A particle in a nonomino

· A · ·
B C D E
F G H ·
I · · ·

A to I are unit squares. Bound the lowest eigenvalue λ of the continuum −∇² in the lettered region, with ψ = 0 on its walls. How much does λ rise when one square is removed?

Bounds, including those on each rise, are rounded outwards (lower ones down, upper ones up). Gaps and rises come from the printed bounds.

Enlarging the region lowers λ, so the enclosing 4×4 box gives λ ≥ π²(1/16 + 1/16) ≥ 1.233. Rounding it into a disc of the same area 9 also lowers it (Faber–Krahn), so λ ≥ 2.4048²π/9 ≥ 2.018. Along a wall-to-wall chord of length ℓ, the kinetic energy is at least π²/ℓ² per unit probability. Summed over the axis-parallel chords through a point, 1/ℓ² is 1/16 + 1/9 = 25/144 in B and C; 1/9 + 1/9 = 2/9 in F and G; 1/16 + 1/4 = 5/16 in D; 1/9 + 1/4 = 13/36 in H; 1/16 + 1 = 17/16 in E; 1/9 + 1 = 10/9 in A and I. So λ ≥ 25π²/144 ≥ 1.713.

The inscribed 3×2 rectangle BCDFGH gives λ ≤ 13π²/36 ≤ 3.565. A better trial state mixes the normalized ground states of four rectangles, each extended by zero: u₁ on BCDFGH (3×2, level 3.565), u₂ on BCDE (4×1, level 10.49), u₃ on ACG (1×3, level 10.97) and u₄ on BFI (1×3, level 10.97). Where they overlap, (∫uᵢuⱼ, ∫∇uᵢ·∇uⱼ) is (0.534, 1.65) for u₁u₂; (0.580, 1.28) for u₁u₃; (0.290, 0.637) for u₁u₄; (0.415, 0.712) for u₂u₃; (0.0859, 0.148) for u₂u₄. These are rounded to the safe side, and ψ = 20u₁ + u₂ + 2u₃ + u₄ has ∫ψ² ≥ 487.1918 and ∫|∇ψ|² ≤ 1688.364, so λ ≤ 3.466.

Hersch's method gives each shared edge its own number p, and adds p∫ψ² over that edge to the energy on one side and −p∫ψ² on the other, which changes nothing in total. Each square then separates into intervals with these Robin coefficients at their ends (∞ at walls), and λ is at least the lowest square's level. The table gives each interval's two coefficients and its ground state, with rounded constants and coordinates measured within the square, and adds up the exact levels, each rounded down.

square | x ends: ground state | y ends: ground state | level ≥
A | (∞, ∞): sin(πx) | (−2.6, ∞): sinh(2.57(1−y)) | 9.869 − 6.604 = 3.265
B | (∞, −0.9): sin(0.542x) | (0.1, ∞): sin(1.63(1−y)) | 0.294 + 2.663 = 2.957
C | (0.9, 0.8): cos(1.22x − 0.64) | (0.1, 2.6): sin(1.22(1−y) + 0.44) | 1.482 + 1.477 = 2.959
D | (−0.8, 2.6): sinh(0.419(1−x) + 0.16) | (0.4, ∞): sin(1.79(1−y)) | −0.176 + 3.206 = 3.030
E | (−2.6, ∞): sinh(2.57(1−x)) | (∞, ∞): sin(πy) | −6.604 + 9.869 = 3.265
F | (∞, −0.3): sin(1.35x) | (2.6, −0.1): sin(1.08y + 0.39) | 1.829 + 1.174 = 3.003
G | (0.3, 0.5): cos(0.861x − 0.34) | (∞, −0.1): sin(1.50y) | 0.741 + 2.263 = 3.004
H | (−0.5, ∞): sin(1.17(1−x)) | (∞, −0.4): sin(1.26y) | 1.358 + 1.598 = 2.956
I | (∞, ∞): sin(πx) | (∞, −2.6): sinh(2.57y) | 9.869 − 6.604 = 3.265

Hence λ ≥ 2.956, set by H. Subdividing tightens this. Each row below uses the optimal p on its grid for the lower bound, and Rayleigh–Ritz with piecewise biquadratic functions for the upper one. Graded parts grow as 1:3:5:… from both ends.

parts per side | numbers p | functions | lower | upper | gap/upper | time
1 | 10 | 21 | 2.990 | 3.218 | 7.1% | 7 ms
2 equal | 56 | 113 | 3.039 | 3.181 | 4.5% | 10 ms
4 equal | 256 | 513 | 3.098 | 3.168 | 2.2% | 30 ms
8 equal | 1088 | 2177 | 3.130 | 3.163 | 1.0% | 0.1 s
8 graded | 1088 | 2177 | 3.144 | 3.160 | 0.51% | 0.1 s
16 graded | 4480 | 8961 | 3.1546 | 3.1588 | 0.13% | 0.6 s

The certificate's 2.956 closes 82% of the gap between Faber–Krahn's 2.018 and the upper bound 3.1588.

Removing a square can only raise λ. The same method encloses the new level, here for six of the squares, favouring the well-occupied ones, beside the (uncertified) probability that each held before. Rises are measured from [3.1546, 3.1588].

removed | probability | lower | upper | rise
C, which cuts off A | 34% | 7.926 | 7.962 | 150% to 153%
D, which cuts off E | 11% | 4.302 | 4.313 | 36% to 37%
F, which cuts off I | 9.8% | 4.161 | 4.176 | 31% to 33%
G | 26% | 7.148 | 7.193 | 126% to 129%
H | 8.5% | 4.174 | 4.189 | 32% to 33%
I | 0.2% | 3.212 | 3.219 | 1.6% to 2.1%